Counting the bound states of the exponential well

In the continuum in three dimensions, H = −∇² + V(r) (ħ = 1, mass ½), with V(r) = −150e^(−r). For E = 0, −10 and −40, limit the number N(ℓ) of levels below E with angular momentum ℓ, and the total Σ(2ℓ + 1)N(ℓ).

Limits and their constants are rounded outwards to the digits shown (lower ones down, upper ones up), before being turned into whole counts. The tables' limits and the percentages come from the printed numbers.

In t = ln r, N(ℓ) counts the levels of −d²/dt² − q below −λ², where λ = ℓ + ½ and q = r²(E − V). At E = 0, q = 150r²e^(−r), which peaks at r ≈ 2.0. As q ≤ 81.21 ≤ 9.5², only ℓ ≤ 8 can count (Hardy). Each nodal interval needs its own share of ∫q₊^p dt, where q₊ = max(q, 0) (Bargmann for p = 1, otherwise Glaser–Martin–Grosse–Thirring):
∫q₊ dt = 150, times 1/2, gives N ≤ 75.00/λ
∫q₊² dt = 8437.5, times 3/16, gives N ≤ 1583/λ³
∫q₊⁴ dt = 9966796875/256 ≈ 3.8933×10⁷, times 945/8192, gives N ≤ 4492000/λ⁷
∫√q₊ dt = 10√6 ≈ 24.495, times 2/π, gives N ≤ 15.60, as V is monotonic (Calogero–Cohn)
Solvable wells in t, with y ∝ r^b, give both limits. Morse's c + A(2y − y²) has ⌈(√A − √(λ² − c))/|b| − ½⌉ levels. Pöschl and Teller's c + Ay/(1 + y)² has ⌈(√(A + b²/4) − 2√(λ² − c))/b − ½⌉ levels. A negative count means none. Interval arithmetic proves:
(a) Aimed at ℓ = 6, y = √(r/2) allows q ≥ −200.9 + 280(2y − y²), so N ≥ ⌈32.966 − 2√(λ² + 200.9)⌉.
(b) Aimed at ℓ = 0, y = r/2.5 allows q ≥ −6.58 + 73(2y − y²), so N ≥ ⌈8.044 − √(λ² + 6.58)⌉.
(c) Aimed at ℓ = 6, y = (r/1.9)^(5/2) allows q ≤ 18.9 + 264y/(1 + y)², so N ≤ ⌈6.019 − 4√(λ² − 18.9)/5⌉ for λ² > 18.9.
(d) Aimed at ℓ = 0, y = (r/1.7)² allows q ≤ 0.07 + 376y/(1 + y)², so N ≤ ⌈9.209 − √(λ² − 0.07)⌉.
The table has the three integral limits that depend on λ, which are to be rounded down, and the lettered ones, which are to be rounded up. Then come the range that all the limits prove, Calogero and Cohn's included, and the true N from a validated node count.
ℓ | p=1 | p=2 | p=4 | (a) | (b) | (c) | (d) | proved | N
0 | 150 | 12700 | 575000000 | 4.60 | 5.43 | none | 8.79 | 6–9 | 8
1 | 50.0 | 470 | 263000 | 4.45 | 5.07 | none | 7.74 | 6–8 | 7
2 | 30.0 | 102 | 7360 | 4.18 | 4.46 | none | 6.73 | 5–7 | 6
3 | 21.5 | 36.93 | 699 | 3.76 | 3.70 | none | 5.72 | 4–6 | 5
4 | 16.7 | 17.4 | 121 | 3.22 | 2.86 | 5.09 | 4.72 | 4–5 | 4
5 | 13.7 | 9.52 | 29.6 | 2.55 | 1.97 | 3.33 | 3.72 | 3–4 | 3
6 | 11.6 | 5.77 | 9.17 | 1.77 | 1.05 | 2.16 | 2.72 | 2–3 | 2
7 | 10.0 | 3.76 | 3.37 | 0.89 | 0.11 | 1.13 | 1.72 | 1–2 | 2
8 | 8.83 | 2.58 | 1.41 | −0.09 | −0.84 | 0.18 | 0.72 | 0–1 | 1
The total, 236, is bracketed by 6 + 18 + 25 + 28 + 36 + 33 + 26 + 15 = 187 and 9 + 24 + 35 + 42 + 45 + 44 + 39 + 30 + 17 = 285. For ℓ ≤ 8, Bargmann alone allows 1313, and all the integrals 601. Numerically, as λ rises from ½, N drops at λ ≈ 0.565, 1.899, 3.124, 4.279, 5.387, 6.458, 7.501 and 8.519. These have Σλ ≈ 37.732 and Σλ³ ≈ 1581.8, which are 50% and 99.9% of their Lieb–Thirring limits, 75.00 and 1583.

At E = −10, q = 150r²e^(−r) − 10r², which peaks at r ≈ 1.4 and vanishes at 2.71. As q ≤ 52.96 ≤ 7.5², only ℓ ≤ 6 can count. The integrals are about 76.252, 2820.1, 5576000 and 15.381, so N ≤ 38.13/λ, 528.8/λ³, 643300/λ⁷ and 9.80.
(a) Aimed at ℓ = 4, y = (r/1.5)^(5/4) allows q ≥ −5.39 + 57(2y − y²), so N ≥ ⌈5.539 − 4√(λ² + 5.39)/5⌉.
(b) Aimed at ℓ = 0, y = (r/1.5)^(3/2) allows q ≥ −0.63 + 53(2y − y²), so N ≥ ⌈4.353 − 2√(λ² + 0.63)/3⌉.
(c) Aimed at ℓ = 4, y = (r/1.3)³ allows q ≤ 10.86 + 188y/(1 + y)², so N ≤ ⌈4.098 − 2√(λ² − 10.86)/3⌉ for λ² > 10.86.
(d) Aimed at ℓ = 0, y = (r/1.3)² allows q ≤ 0.01 + 220y/(1 + y)², so N ≤ ⌈6.934 − √(λ² − 0.01)⌉.
ℓ | p=1 | p=2 | p=4 | (a) | (b) | (c) | (d) | proved | N
0 | 76.3 | 4240 | 82400000 | 3.63 | 3.72 | none | 6.45 | 4–7 | 5
1 | 25.5 | 157 | 37700 | 3.32 | 3.22 | none | 5.44 | 4–6 | 4
2 | 15.3 | 33.9 | 1060 | 2.80 | 2.60 | none | 4.44 | 3–5 | 3
3 | 10.9 | 12.4 | 99.99 | 2.17 | 1.96 | 3.32 | 3.44 | 3–4 | 3
4 | 8.48 | 5.81 | 17.3 | 1.48 | 1.30 | 2.06 | 2.44 | 2–3 | 2
5 | 6.94 | 3.18 | 4.23 | 0.76 | 0.64 | 1.17 | 1.44 | 1–2 | 1
6 | 5.87 | 1.93 | 1.32 | 0.01 | −0.02 | 0.37 | 0.44 | 1 | 1
The total, 95, is bracketed by 4 + 12 + 15 + 21 + 18 + 11 + 13 = 94 and 7 + 18 + 25 + 28 + 27 + 22 + 13 = 140.

At E = −40, q = 150r²e^(−r) − 40r², which peaks at r ≈ 0.81 and vanishes at 1.32. As q ≤ 17.54 ≤ 4.5², only ℓ ≤ 3 can count. The integrals are about 22.189, 267.07, 57291 and 7.9709, so N ≤ 11.10/λ, 50.08/λ³, 6609/λ⁷ and 5.08.
(a) Aimed at ℓ = 0, y = (r/0.81)^(3/2) allows q ≥ −0.85 + 18(2y − y²), so N ≥ ⌈2.328 − 2√(λ² + 0.85)/3⌉.
(b) Aimed at ℓ = 2, y = (r/0.71)³ allows q ≤ 2.13 + 68y/(1 + y)², so N ≤ ⌈2.294 − 2√(λ² − 2.13)/3⌉ for λ² > 2.13.
(c) Aimed at ℓ = 0, y = (r/0.64)^(5/2) allows q ≤ 0.18 + 84y/(1 + y)², so N ≤ ⌈3.200 − 4√(λ² − 0.18)/5⌉.
ℓ | p=1 | p=2 | p=4 | (a) | (b) | (c) | proved | N
0 | 22.2 | 401 | 846000 | 1.62 | none | 2.99 | 2–3 | 2
1 | 7.40 | 14.9 | 387 | 1.15 | 2.07 | 2.05 | 2–3 | 2
2 | 4.44 | 3.21 | 10.9 | 0.55 | 0.95 | 1.23 | 1 | 1
3 | 3.18 | 1.17 | 1.03 | −0.09 | 0.18 | 0.43 | 0–1 | 0
The total, 13, is bracketed by 2 + 6 + 5 = 13 and 3 + 9 + 5 + 7 = 24.